Ground-state phase diagram of the lattice gas on the centred rectangular lattice

The infinite centred rectangular lattice consists of the integer points (x, y) with x + y even, with metric R² = x² + 2y². Each site has an occupation n = 0 or 1, and H = Σ V nᵢnⱼ + Σ W nᵢnⱼnₖ − Σ μ nᵢ, counting each pair once, with couplings labelled by symmetry class. W acts on every image of the straight row (0,0), (1,1), (2,2) (2 per site).

class | R² | example | pairs per site
1 | 3 | (0,0) to (1,1) | 2
3 | 8 | (0,0) to (0,2) | 1

Bound the ground-state energy per site, E₀, for all real V₁, V₃, W and μ.

With spatial averages θ = ⟨n⟩, P = ⟨nᵢnⱼ⟩ and T = ⟨nᵢnⱼnₖ⟩, the energy per site is E = −μθ + 2V₁P₁ + V₃P₃ + 2WT. An inequality that holds in every state of a small cluster can be averaged over all the cluster's symmetry images. That makes it a linear constraint on these moments in any configuration, periodic or not. Below, a, b, c, … are the values on a cluster's sites, in order, and brackets give the classes of their pairs.

On the pair a (0,0), b (0,2) [in class 3], L₁ = ⟨b(1−a)⟩ = θ − P₃ ≥ 0.
On the sites of L₁, L₂ = ⟨(1−a)(1−b)⟩ = 1 − 2θ + P₃ ≥ 0.
On (0,0), (1,1) [in class 1], L₃ = ⟨(1−a)(1−b)⟩ = 1 − 2θ + P₁ ≥ 0.
On the straight row a (0,0), b (1,1), c (2,2) [ab, bc in class 1; abc in T], ⟨ab(1−c) + bc(1−a)⟩ = 2P₁ − 2T, so L₄ = P₁ − T ≥ 0.
On the sites of L₄, L₅ = ⟨b(1−a)(1−c)⟩ = θ − 2P₁ + T ≥ 0.
On (0,0), (1,1), (0,2) [ab, bc in class 1; ac in 3], the integer N = a−b+c has ⟨N⟩ = θ and ⟨N²⟩ = 3θ − 4P₁ + 2P₃, so N(N−1) ≥ 0 gives L₆ = θ − 2P₁ + P₃ ≥ 0.
On the sites of L₆, (a+b+c−1)(a+b+c−2) ≥ 0 gives L₇ = 1 − 3θ + 2P₁ + P₃ ≥ 0.
On a (1,−1), b (0,0), c (2,0), d (1,1), e (0,2), add these lines, whose means follow the arrows:
  −(c + e) − 2(a + b + d) → −8θ
  ab + ac + bd + cd + de → 5P₁
  ad + be → 2P₃
  −cde → −T
Over 2⁵ states the least sum is −3, so L₈ = 3 − 8θ + 5P₁ + 2P₃ − T ≥ 0.

These, with the obvious P₃ ≥ 0 and T ≥ 0, enclose a polytope with 9 vertices. As E is linear, its least value at a vertex bounds E₀ from below.

vertex | k with Lₖ = 0 | θ | P₁ | P₃ | T | E
I | 1, 2, 3, 4, 5, 6 | 1 | 1 | 1 | 1 | 2V₁ + V₃ + 2W − μ
II | 1, 4, 5, 6 | 0 | 0 | 0 | 0 | 0
III | 2, 4, 6, 7, 8 | 1/2 | 1/4 | 0 | 1/4 | (V₁ + W − μ)/2
IV | 1, 3, 4, 7, 8 | 1/2 | 0 | 1/2 | 0 | (V₃ − μ)/2
V | 1, 3, 5 | 2/3 | 1/3 | 2/3 | 0 | (2V₁ + 2V₃ − 2μ)/3
VI | 2, 3, 5, 7, 8 | 2/3 | 1/3 | 1/3 | 0 | (2V₁ + V₃ − 2μ)/3
VII | 4, 7 | 1/3 | 0 | 0 | 0 | −μ/3
VIII | 2, 3, 4, 8 | 3/4 | 1/2 | 1/2 | 1/2 | (4V₁ + 2V₃ + 4W − 3μ)/4
IX | 2, 5, 6, 7 | 1/2 | 1/4 | 0 | 0 | (V₁ − μ)/2

Periodic structures realize these:
I: the full lattice.
II: the empty lattice.
III: particles only where x − y ≡ 0 mod 4 (2-site cell).
IV: particles only where x ≡ 0 mod 2 (2-site cell).
V: vacancies only where x ≡ 0 mod 3 (3-site cell).
VI: vacancies only where y ≡ 0 mod 3 (3-site cell).
VII: particles only where y ≡ 0 mod 3 (3-site cell).
VIII: vacancies only at (0,0), with periods (2,2), (2,−2) (4-site cell).
IX: particles only where y ≡ 0, 1 mod 4 (4-site cell).

As all 9 are realized, the bound is always exact. A realized vertex is a ground state wherever no adjacent vertex (in brackets) is lower, for example:
VII: μ ≥ 0 (II), 3V₁ + 3W ≥ μ (III), 3V₃ ≥ μ (IV), 3V₁ ≥ μ (IX).
VIII: 4V₁ + 2V₃ + 4W ≥ μ (I), μ ≥ 2V₁ + 2V₃ + 2W (III), μ ≥ 4V₁ + 4W (IV), μ ≥ 4V₁ + 2V₃ + 12W (VI).
IX: 3V₁ + 2V₃ + 4W ≥ μ (I), μ ≥ V₁ (II), W ≥ 0 (III), V₁ + 2V₃ ≥ μ (VI), μ ≥ 3V₁ (VII).

The last table starts from the box in which each moment has its own range, and admits the Lₖ by cluster size. It counts the region's vertices and those that a structure realizes. The searches whose results were kept took 0.04 s, with candidate clusters and inequalities already listed.

inequalities | vertices | realized | relative volume
none | 16 | 2 | 126
up to 2 sites | 12 | 3 | 26.2
up to 3 sites | 9 | 8 | 1.02
up to 5 sites | 9 | 9 | 1.00